Onsager's bound for 30 ions in an anisotropic harmonic trap

30 classical point ions move in three dimensions, each of charge q = 1. A pair at distance r has the energy qq′/r, and the trap gives each particle (x² + 2y² + 4z²)/2. Enclose the lowest energy E₀.

Bounds are rounded outwards (lower ones down, upper ones up), and the balanced spring constants down. Gaps come from the printed bounds.

Onsager's idea is to smear each charge over a ball of radius a. By Newton's theorem that can only lower the repulsions, and it adds the self-energy 3q²/(5a). The result is a charged fluid, whose energy is convex in its density, so it can't lie below the fluid's equilibrium.

The fluid. A uniform ellipsoid with charge Q = 30 cancels the trap if its semi-axes have the product 3Q/7 = 90/7 and its depolarizing factors are 1/7, 2/7 and 4/7. The semi-axes X, Y, Z = 4.09884, 2.42677, 1.29258 balance spring constants of 0.99999, 1.99999, 3.99997, just below the true ones, which keeps the bound valid. Its energy is 0.9Q² R_F(X², Y², Z²) = 810 × 0.391798 ≈ 317.356, with Carlson's elliptic integral.

Smearing also raises a particle's trap energy by (7/10)qa². The two costs are least at a³ = (3/7)q, when the ball has the fluid's density, and then total 0.9q²/a. So a = 0.7539, and with the unrounded a each particle costs 1.19372. Subtracting 35.812 gives E₀ ≥ 281.544.

The best of 300 numerical descents gives 281.544 ≤ E₀ ≤ 282.260. Smearing adds 3.411 to each of its second moments Σqx², which the table compares with the fluid's.
axis | fluid's edge | farthest particle | fluid's moment | crystal's | smeared crystal's
x | 4.10 | 3.26 | 100.8 | 97.84 | 101.3
y | 2.43 | 1.77 | 35.34 | 31.89 | 35.30
z | 1.29 | 0.64 | 10.02 | 6.640 | 10.05

Overlapping balls account for 12.1% of the gap (uncertified, from unrounded values): 93 pairs within 1.51, the closest at 1.19. The rest is the smeared crystal's energy above the fluid's. Relative to the correlation energy, 35.10, by which the crystal undercuts the 317.356 of the fluid, the gap is 2.0%. Other shapes, each at its best size, do no better:
smearing | lower bound | gap
hollow spheres | 279.75 | 7.2%
Gaussian clouds | 280.33 | 5.5%

By the virial theorem the trap holds a third of E₀, so in any ground state its energy is between 93.848 and 94.087.